Temple and Schur bounds for Fe₅ as a bow tie

All 5 sites are Fe³⁺ (s = 5/2). H = Σ J Sᵢ·Sⱼ over 6 bonds (model values, cm⁻¹):
J = 24 on 1–3
J = 20 on 1–2, 1–4, 1–5
J = 10 on 2–3, 4–5
Bound E(S), the lowest energy of total spin S, and find the ground state's spin.

Bounds are rounded outwards (lower ones down, upper ones up), and the squared elements w and the terms of Schur's sum are rounded up. Errors and differences come from the printed numbers.

With S(…) summing spins, H is H₀ = 10 S₂·S₃ + 10 S₄·S₅ + 20 S₁·S(2,3,4,5) plus V = 4 S₁·S₃. If S(2,3), S(4,5) and S(2,3,4,5) have spins a, b and c, H₀ has Kambe's levels ε = 5 a(a+1) + 5 b(b+1) − 10 c(c+1) + 10 S(S+1) − 262.5. Also 4 S₁·S₃ ≥ −4×(5/2)×(5/2 + 1) = −35.

By Weyl, a sector's nth level is at least its nth ε − 35; ρ is this bound for n = 2. Its first Kambe state has ⟨H⟩ = η ≥ E, where each bond of V adds J × projection factors × the dot product of the groups it joins. V's squared elements w to other states follow from 6j symbols, and only nonzero ones are listed. Temple gives E ≥ η − Σw/(ρ − η) if η < ρ. The Schur complement gives E ≥ L if L < ρ and Σ w/(ε − 35 − L) ≤ η − L.

S = 15/2, 56 multiplets: (a, b, c) = (5, 5, 10) at ε = −425, (4, 5, 9) at −275, (5, 4, 9) at −275, (5, 5, 9) at −225, …
  η = −425 + 4×(1/4)×(−55/2) = −452.5, and ρ = −310.
  To (4, 5, 9) at −275: w = 4²×1575/608 < 41.45
  To (5, 5, 9) at −225: w = 4²×1575/1216 < 20.73
  Temple: E ≥ −452.5 − 62.18/142.5 ≥ −452.937.
  Schur: L = −452.898 works, as 41.45/142.898 + 20.73/192.898 ≤ 0.2901 + 0.1075 = 0.3976 ≤ 0.398.

S = 11/2, 100 multiplets: (a, b, c) = (4, 4, 8) at ε = −425, (3, 5, 8) at −415, (5, 3, 8) at −415, (4, 5, 8) at −375, …
  η = −425 + 4×(1/4)×(−45/2) = −447.5, and ρ = −450.
  To (5, 4, 8) at −375: w = 4²×225/256 < 14.07
  To (3, 4, 7) at −305: w = 4²×935/216 < 69.26
  To (4, 4, 7) at −265: w = 4²×187/192 < 15.59
  To (5, 4, 7) at −215: w = 4²×77/6912 < 0.1783
  Temple fails, as η ≥ ρ.
  Schur: L = −450.001 works, as 14.07/40.001 + 69.26/110.001 + 15.59/150.001 + 0.1783/200.001 ≤ 0.3518 + 0.6297 + 0.104 + 0.0009 = 1.0864 ≤ 2.501. Only L < ρ stops L from rising, although V doesn't couple the first state to the second.

S = 13/2, 79 multiplets: (a, b, c) = (4, 5, 9) at ε = −425, (5, 4, 9) at −425, (5, 5, 9) at −375, (4, 4, 8) at −295, …
  η = −425 + 4×(2/9)×(−25) = −4025/9, between −447.2223 and −447.2222. The lowest ε is degenerate, so Weyl's E ≥ −460 stands.

S = 9/2, 115 multiplets: (a, b, c) = (3, 4, 7) at ε = −415, (4, 3, 7) at −415, (2, 5, 7) at −395, (5, 2, 7) at −395, …
  η = −415 + 4×(3/14)×(−20) = −3025/7, between −432.1429 and −432.1428. The lowest ε is degenerate, so Weyl's E ≥ −450 stands.

Diagonalization certifies −452.85041 ≤ E(15/2) ≤ −452.85040. Errors from that upper end, relative to η − E ≈ −452.5 + 452.8504 = 0.3504, with Schur and Ritz keeping the lowest Kambe states exactly:
  Weyl: ≥ −460 (2040%)
  Temple: ≥ −452.937 (25%)
  1 state: ≥ −452.898 (14%), ≤ −452.5 (100%)
  3 states: ≥ −452.8587 (2.4%), ≤ −452.755 (27%)
  5 states: ≥ −452.85052 (0.034%), ≤ −452.8492 (0.34%)
  9 states: ≥ −452.85041 (<0.01%), ≤ −452.85034 (0.017%)
Second-order perturbation theory, −452.5 − 41.45/150 − 20.73/200 ≈ −452.880, is too low by 8.4% of η − E.

For other spins Weyl gives E(7/2) ≥ −440 from (3, 3, 6), E(5/2) ≥ −420 from (2, 3, 5), E(3/2) ≥ −400 from (2, 2, 4), and no less for the rest. That leaves S = 13/2 and 15/2 open. With every sector diagonalized, E(13/2) ≤ −453.1524 and any other spin has E ≥ −452.85041, so 13/2 is lowest, by at least 0.30199 cm⁻¹.